A donor in a parabolic dot and a tilted magnetic field

The dot has frequency 1 along an axis at sin²θ = 0.64 to z, and 0.5 across it, and B = 0.5 lies along z. In effective atomic units and without spin, H = ½(p + A)² + 0.365x² + 0.125y² + 0.26z² + 0.36xz − 1/r, with A = (−0.25y, 0.25x, 0). Enclose E, the lowest level with even parity under inversion, in the 3D continuum.

Bounds, including intermediate ones, are rounded outwards (lower ones down, upper ones up), and each ε up to which W ≥ 0 is proved is rounded down. Gaps and percentages come from the printed numbers.

Expanded, H = H₀ − 1/r with H₀ = ½p² + 0.39625x² + (5/32)y² + 0.26z² + 0.36xz + 0.25L_z. Its normal modes have Ω⁶ − 1.75Ω⁴ + 0.6925Ω² − 0.0625 = 0, or Ω = 0.3598, 0.6271 and 1.108. So its spectrum in the sector starts at E₀ ≈ 1.047.

By the diamagnetic inequality, 0.355(p + A)² − 1/r ≥ −0.5/0.71. The rest of H is at least 0.546, so E ≥ −0.159. Giving 0.35p² to the attraction puts its level n = 1 at −0.5/0.7. Then H₀ − 0.35p² has Ω⁶ − 0.6125Ω⁴ + 0.065027Ω² − 4.8984e-4 = 0, or Ω = 0.09028, 0.3543 and 0.6920, so it's at least 0.568. Together, E ≥ −0.147. From above, the trial function e^(−λr) with nℓ, m = 1s, 0 has ⟨H⟩ = 0.5λ² − λ + 0.8125/λ², and λ = 1.5 gives E ≤ −0.013.

To prove E ≥ ε, show that H − ε has no negative eigenvalue. For a share t of the kinetic energy, write H − ε = [t(p² + λ²)/2 − 1/r] + W. The bracket is diagonal in the Sturmians, which are Coulomb functions with the common exponent λ and ⟨1/r⟩ = 1. Its entries are tλn − 1, with n = radial nodes + ℓ + 1, so only the first few are negative. If W ≥ 0, then W ≥ WP(PWP)⁻¹PW for any projector P (Aronszajn), and with P on a few Sturmians that leaves a finite matrix. For one function φ, with w = ⟨s, Wφ⟩ on each Sturmian s, the determinant changes sign, so that one negative eigenvalue is lifted, if ⟨φ, Wφ⟩ + Σw²/(tλn − 1) < 0. Sturmians left out of a table have w = 0.

Take t = 0.505, λ = 1.8 and ε = −0.085. Then H₀ − 0.2525p² has Ω⁶ − 0.929375Ω⁴ + 0.171613Ω² − 0.00489811 = 0, or Ω = 0.18677, 0.45064 and 0.83151, so it's at least 0.73446. That is at least ε + tλ²/2 = 0.7331, so W ≥ 0. For the single Sturmian φ with nℓ, m = 1s, 0, which L_z annihilates,
  Wφ = [0.891/r − 1.535 + 0.39625x² + (5/32)y² + 0.26z² + 0.36xz]φ.
The table has each operator's element between s and φ at λ = 1. By scaling, w is their sum with the weights −1.535/1.8 ≈ −0.852778, 0.39625/1.8³ ≈ 0.0679441, 0.15625/1.8³ ≈ 0.0267918, 0.26/1.8³ ≈ 0.0445816 and 0.36/1.8³ ≈ 0.0617284, plus 0.891 for s = φ.
s (nℓ, m) | overlap | x² | y² | z² | xz | w | tλn − 1 | w²/(tλn − 1)
1s, 0 | 1 | 1 | 1 | 1 | 0 | 0.17754 | −0.091 | −0.34638
2s, 0 | −√2/2 | −3√2/2 | −3√2/2 | −3√2/2 | 0 | 0.30747 | 0.818 | 0.11557
3s, 0 | 0 | √3 | √3 | √3 | 0 | 0.24130 | 1.727 | 0.033715
3d, 2 | 0 | 3/2 | −3/2 | 0 | 0 | 0.061728 | 1.727 | 0.0022063
3d, 1 | 0 | 0 | 0 | 0 | −3/2 | −0.092593 | 1.727 | 0.0049644
3d, 0 | 0 | −√6/2 | −√6/2 | √6 | 0 | −0.0068251 | 1.727 | 2.70e-5
3d, −1 | 0 | 0 | 0 | 0 | 3/2 | 0.092593 | 1.727 | 0.0049644
3d, −2 | 0 | 3/2 | −3/2 | 0 | 0 | 0.061728 | 1.727 | 0.0022063
4s, 0 | 0 | −1/2 | −1/2 | −1/2 | 0 | −0.069659 | 2.636 | 0.0018408
4d, 2 | 0 | −√6/4 | √6/4 | 0 | 0 | −0.025201 | 2.636 | 2.41e-4
4d, 1 | 0 | 0 | 0 | 0 | √6/4 | 0.037801 | 2.636 | 5.42e-4
4d, 0 | 0 | 1/2 | 1/2 | −1 | 0 | 0.0027864 | 2.636 | 2.95e-6
4d, −1 | 0 | 0 | 0 | 0 | −√6/4 | −0.037801 | 2.636 | 5.42e-4
4d, −2 | 0 | −√6/4 | √6/4 | 0 | 0 | −0.025201 | 2.636 | 2.41e-4
The last column and ⟨φ, Wφ⟩ = 0.17754 add up to −0.0018 < 0. That lifts the bracket's only negative entry, so E ≥ −0.085.

Now P takes all Sturmians with n ≤ N. The upper bound is Rayleigh–Ritz's in the same shells, with its own λ, and both are checked in interval arithmetic.
N | functions | λ | t | lower | upper | gap/binding | seconds, given λ
1 | 1 | 1.8 | 0.505 | −0.0841 | −0.013 | 0.063 | 0.03
2 | 2 | 2.4 | 0.326 | −0.0821 | −0.054 | 0.025 | 0.04
3 | 8 | 2 | 0.4328 | −0.07886 | −0.0708 | 0.0072 | 0.07
5 | 29 | 2 | 0.4326 | −0.07830 | −0.07794 | 3.2e-4 | 0.1
7 | 72 | 3 | 0.2224 | −0.078209 | −0.078183 | 2.3e-5 | 0.2
10 | 190 | 3 | 0.2224 | −0.07819433 | −0.07819364 | 6.1e-7 | 0.9
With E₀ ≈ 1.047389285, the binding energy obeys 1.12558292 ≤ E₀ − E ≤ 1.12558362, and relative gaps use its lower end. The earlier lower bounds fall short of the best upper one by 7.2% (diamagnetic inequality), 6.1% (shared kinetic energy) and 0.60% (one-function projection). For a host like GaAs (mass 0.067, permittivity 12.5) the energy unit is 11.7 meV, so this level lies about 13.2 meV below E₀ at 3.38 T.

Perturbation theory from −1/2 adds 0.8125 at first order, and −2.366 (ℓ = 0) and −0.4689 (ℓ = 2) at second order. Its total, −2.52, is below the best lower bound by 217% of the binding energy.

Keeping only the lowest angular momenta, at N = 7 and the same λ, with t searched afresh:
max ℓ | its weight in ψ at N = 10 (uncertified) | lower | upper
0 | 0.9927 | −0.0796 | −0.062
2 | 0.0072 | −0.078236 | −0.07786
4 | 9.3e-5 | −0.078209 | −0.078177

At N = 7 and λ = 3, a small t leaves more Sturmians with tλn < 1, and a large t makes W ≥ 0 fail sooner:
t | 1/(tλ) | W ≥ 0 is proved up to ε = | lower
0.02 | 16.7 | 0.946 | none found
0.06 | 5.56 | 0.745 | −0.07871
0.1 | 3.33 | 0.543 | −0.07835
0.2224 | 1.50 | −0.078 | −0.078209
0.44 | 0.758 | −1.199 | −1.20

The best Ritz function's moments (uncertified), with the first trial's in brackets, are ⟨1/r⟩ ≈ 1.39 (1.50), ⟨x²⟩ ≈ 0.376 (0.444), ⟨y²⟩ ≈ 0.455 (0.444), ⟨z²⟩ ≈ 0.423 (0.444), ⟨xz⟩ ≈ −0.0596 (0) and ⟨L_z⟩ ≈ −0.00319 (0).

Other levels, bounded the same way:
sector | level | lower | upper | level − E ≥ | ≤
odd ℓ | 1 | 0.7795 | 0.7796 | 0.8576 | 0.8578

Varying B:
B | E₀ | binding at least | at most
0.175 | 1.006 | 1.1070 | 1.1071
0.35 | 1.024 | 1.1150 | 1.1151
0.5 | 1.047 | 1.1255 | 1.1256
0.7 | 1.090 | 1.1440 | 1.1441